Four estimates tested against bounds for the transverse-field Ising model on a strip of three triangles

The bonds ⟨ij⟩ are 1–2, 1–3, 2–3, 2–4, 3–4, 3–5, 4–5. With Pauli matrices, H = Σ J ZᵢZⱼ − Σ h Xᵢ. On which side of the lowest eigenvalue E₀ do the usual estimates from three moments of a state φ fall?
  (a) J = 1 on 1–2, 4–5, −2 on 1–3, 3–5 and −1 elsewhere; h = 4 on sites 2, 4 and 2 elsewhere; φ is built from a configuration of lowest energy
  (b) J = 1; h = 1; φ is built from a configuration of lowest energy

Bounds are rounded outwards (lower ones down, upper ones up), while estimates and Ritz values are rounded to the nearest. Percentages come from the rounded numbers as printed.

(a) No off-diagonal element is positive, so by Perron–Frobenius some ground state is nonnegative and has every symmetry. Up to the site permutation (1 5)(2 4), and flipping all spins, the amplitudes (with their weights) are ψ₁ on ↑↑↑↑↑ (2), ψ₂ on ↓↑↑↑↑ (4), ψ₃ on ↑↓↑↑↑ (4), ψ₄ on ↑↑↓↑↑ (2), ψ₅ on ↓↓↑↑↑ (4), ψ₆ on ↓↑↓↑↑ (4), ψ₇ on ↓↑↑↓↑ (4), ψ₈ on ↓↑↑↑↓ (2), ψ₉ on ↑↓↓↑↑ (4), ψ₁₀ on ↑↓↑↓↑ (2). The weight w counts the configurations that share an amplitude. H is symmetric for the squared norm Σ wψ², and ⟨H⟩ = Σ wψ(Hψ)/Σ wψ². On the amplitudes, H acts as
  (Hψ)₁ = −5ψ₁ − 4ψ₂ − 8ψ₃ − 2ψ₄
  (Hψ)₂ = −2ψ₁ − 3ψ₂ − 4ψ₅ − 2ψ₆ − 4ψ₇ − 2ψ₈
  (Hψ)₃ = −4ψ₁ − 3ψ₃ − 2ψ₅ − 2ψ₇ − 2ψ₉ − 4ψ₁₀
  (Hψ)₄ = −2ψ₁ + 7ψ₄ − 4ψ₆ − 8ψ₉
  (Hψ)₅ = −4ψ₂ − 2ψ₃ + ψ₅ − 4ψ₆ − 2ψ₉
  (Hψ)₆ = −2ψ₂ − 2ψ₄ − 4ψ₅ + ψ₆ − 4ψ₇ − 2ψ₁₀
  (Hψ)₇ = −4ψ₂ − 2ψ₃ − 4ψ₆ − 3ψ₇ − 2ψ₉
  (Hψ)₈ = −4ψ₂ − ψ₈ − 8ψ₉ − 2ψ₁₀
  (Hψ)₉ = −2ψ₃ − 4ψ₄ − 2ψ₅ − 2ψ₇ − 4ψ₈ + 5ψ₉
  (Hψ)₁₀ = −8ψ₃ − 4ψ₆ − 2ψ₈ − 5ψ₁₀

φ = (1, 0, 0, 0, 0, 0, 0, 0, 0, 0) has Hφ = (−5, −2, −4, −2, 0, 0, 0, 0, 0, 0) and H²φ = (69, 16, 32, −4, 16, 8, 16, 8, 16, 32). Its means of H, H² and H³ are −10/2, 138/2, −1314/2, so its energy is η = −5, with variance σ² = 44 and third central moment κ = 128. In the span of φ and Hφ, the Ritz values are η + y ± √(y² + σ²) with y = κ/(2σ²), here −39/11 ± √(256/121 + 44) ≈ −10.336, 3.245, and φ's squared overlap with the lower state is p = [1 + y/√(y² + σ²)]/2 ≈ 0.607.

For any positive ψ, the lowest level is a weighted average of the entry-by-entry ratios Hψ/ψ, as the overlap of ψ with that nonnegative ground state shows. So the least ratio is a lower bound (Barta), while ⟨H⟩ is an upper bound. ψ = (59, 39, 51, 19, 26, 29, 34, 31, 21, 57) gives Hψ = (−897, −595, −779, −269, −390, −441, −518, −469, −317, −871), with ratios of about −15.20, −15.26, −15.27, −14.16, −15, −15.21, −15.24, −15.13, −15.10, −15.28. The least gives E₀ ≥ −871/57 ≥ −15.2808, and ⟨H⟩ = (−105846 − 92820 − 158916 − 10222 − 40560 − 51156 − 70448 − 29078 − 26628 − 99294)/(6962 + 6084 + 10404 + 722 + 2704 + 3364 + 4624 + 1922 + 1764 + 6498) ≤ −15.2052.

Hence −15.2808 ≤ E₀ ≤ −15.2052, a gap of 0.74% of the trial energy's depth below the best unsymmetrized configuration (at −5). Numerically (uncertified) E₀ ≈ −15.2067, so the lower bound has 98% of the slack.

Set against that enclosure, the estimates from φ (with the Ritz values and p unrounded) are
  Weinstein, η − σ: −11.633, above E₀
  Temple, η − σ²/(β − η) with the upper Ritz value for β: −10.336, above E₀
  Davidson, which multiplies the lower Ritz value's gain on η by 2 − p: −12.433, above E₀
  connected moments, η − σ⁴/κ: −20.125, below E₀
Temple's formula has returned the lower Ritz value, an upper bound: it needs a β that is at most the second level. Weinstein's interval η ± σ always holds some level, but here not the lowest.

(b) Now
  (Hψ)₁ = 7ψ₁ − 2ψ₂ − 2ψ₃ − ψ₄
  (Hψ)₂ = −ψ₁ + 3ψ₂ − ψ₅ − ψ₆ − ψ₇ − ψ₈
  (Hψ)₃ = −ψ₁ + ψ₃ − ψ₅ − ψ₇ − ψ₉ − ψ₁₀
  (Hψ)₄ = −ψ₁ − ψ₄ − 2ψ₆ − 2ψ₉
  (Hψ)₅ = −ψ₂ − ψ₃ − ψ₆ − ψ₉
  (Hψ)₆ = −ψ₂ − ψ₄ − ψ₅ − ψ₆ − ψ₇ − ψ₁₀
  (Hψ)₇ = −ψ₂ − ψ₃ − ψ₆ − 4ψ₇ − ψ₉
  (Hψ)₈ = −2ψ₂ − ψ₈ − 2ψ₉ − ψ₁₀
  (Hψ)₉ = −ψ₃ − ψ₄ − ψ₅ − ψ₇ − ψ₈ − 3ψ₉
  (Hψ)₁₀ = −2ψ₃ − 2ψ₆ − ψ₈ − ψ₁₀

φ = (0, 0, 0, 0, 0, 0, 1, 0, 0, 0) has Hφ = (0, −1, −1, 0, 0, −1, −4, 0, −1, 0) and H²φ = (4, 2, 4, 4, 4, 6, 20, 4, 8, 4). Its means of H, H² and H³ are −16/4, 80/4, −400/4, so η = −4, with σ² = 4 and κ = 12. The Ritz values are −5/2 ± √(9/4 + 4) ≈ −5.000, 0.000, and p ≈ 0.800.

ψ = (9, 17, 24, 35, 21, 31, 59, 34, 55, 28) gives Hψ = (−54, −103, −148, −216, −127, −191, −363, −206, −338, −172), with ratios of about −6, −6.06, −6.17, −6.17, −6.05, −6.16, −6.15, −6.06, −6.15, −6.14. The least gives E₀ ≥ −216/35 ≥ −6.1715, and ⟨H⟩ = (−972 − 7004 − 14208 − 15120 − 10668 − 23684 − 85668 − 14008 − 74360 − 9632)/(162 + 1156 + 2304 + 2450 + 1764 + 3844 + 13924 + 2312 + 12100 + 1568) ≤ −6.1399.

Hence −6.1715 ≤ E₀ ≤ −6.1399, a gap of 1.0% of the trial energy's depth below the best unsymmetrized configuration (at −3). Numerically E₀ ≈ −6.1402, so the lower bound has over 99% of the slack.

Set against that enclosure, the estimates from φ (with the Ritz values and p unrounded) are
  Weinstein: −6.000, above E₀
  Temple: −5.000, above E₀
  Davidson: −5.200, above E₀
  connected moments: −5.333, above E₀